A ring of 20 squares around 1/3 of a flux quantum

A B C D E F
G ○ ○ ○ H ·
I J K L M N
O P Q R S T

A flux f = 1/3 threads the hole ○, and the lettered unit squares are field-free, with Neumann walls. Bound the lowest eigenvalue λ₁ of the continuum magnetic Laplacian.

Bounds, including those on the difference between two levels, are rounded outwards (lower ones down, upper ones up). Gaps and that difference come from the printed bounds.

For an upper bound, let ψ have constant modulus, and let its phase change only across the strips from the hole to the outside: B, C, D, G and H of length 1; JP, KQ and LR of length 2. They add like resistors, to Σ1/length = 13/2, so λ₁ ≤ (2π/3)²/(20×13/2) ≤ 0.0338.

From below, split ψ into its means on the squares and a remainder, which costs at least π². That gives 1/λ₁ ≤ 1/a + 1/π², where a is the lowest level of the squares' graph Laplacian, with the phase 2π/3 on IJ and OP. Less 0.0197, that matrix has these Gaussian pivots:

square | neighbours | diagonal | pivot
A | B G | 1.9803 | 1.980
B | A C | 1.9803 | 1.475
C | B D | 1.9803 | 1.302
D | C E | 1.9803 | 1.213
E | D F H | 2.9803 | 2.156
F | E | 0.9803 | 0.516
G | A I | 1.9803 | 1.114
H | E M | 1.9803 | 1.067
I | G J O | 2.9803 | 2.055
J | I K P | 2.9803 | 2.494
K | J L Q | 2.9803 | 2.579
L | K M R | 2.9803 | 2.593
M | H L N S | 3.9803 | 2.647
N | M T | 1.9803 | 1.602
O | I P | 1.9803 | 1.378
P | J O Q | 2.9803 | 1.407
Q | K P R | 2.9803 | 1.394
R | L Q S | 2.9803 | 1.384
S | M R T | 2.9803 | 1.372
T | N S | 1.9803 | 0.0015

All 20 are positive, so a > 0.0197 and λ₁ ≥ 0.0196. On Crouzeix–Raviart triangles of diameter h:

h | edges | Liu's bound | linear Ritz | gap/Ritz | time
1 | 135 | 0.0214 | 0.0256 | 16% | 20 ms
1/2 | 510 | 0.0224 | 0.0242 | 7.4% | 40 ms
1/4 | 1980 | 0.02294 | 0.02360 | 2.8% | 80 ms
1/8 | 7800 | 0.02313 | 0.02340 | 1.2% | 0.4 s

Given Liu's bound on a higher level, Lehmann–Goerisch with quartic elements encloses two.

f | graph bound | given | λ₁ | λ₂ | strips' bound
1/16 | 0.000744 | λ₃ ≥ 0.257 | 0.0008764 to 0.0008765 | 0.2091 to 0.2092 | π²/8320 ≤ 0.00119
1/8 | 0.00295 | λ₃ ≥ 0.282 | 0.003487 to 0.003488 | 0.1856 to 0.1857 | π²/2080 ≤ 0.00475
1/4 | 0.0114 | λ₃ ≥ 0.334 | 0.01359 to 0.01360 | 0.1425 to 0.1426 | π²/520 ≤ 0.0190
1/3 | 0.0196 | λ₃ ≥ 0.368 | 0.02325 to 0.02326 | 0.1180 to 0.1181 | 2π²/585 ≤ 0.0338
3/8 | 0.0241 | λ₃ ≥ 0.383 | 0.02846 to 0.02847 | 0.1075 to 0.1076 | 9π²/2080 ≤ 0.0428
7/16 | 0.0300 | λ₃ ≥ 0.403 | 0.03542 to 0.03543 | 0.09553 to 0.09554 | 49π²/8320 ≤ 0.0582
1/2 | 0.0326 | λ₃ ≥ 0.411 | 0.03852 to 0.03853 | 0.09074 to 0.09075 | π²/130 ≤ 0.0760

At f = 1/2 they avoid crossing by 0.0522 to 0.0523, and the lower quartic state has these probabilities, in percent and uncertified:

1.1 0.2 0.2 1.5 3.2 3.8
2.6   ○   ○   ○ 5.0   ·
4.9 6.0 7.0 7.2 7.0 7.5
5.9 6.5 7.2 7.6 7.7 7.9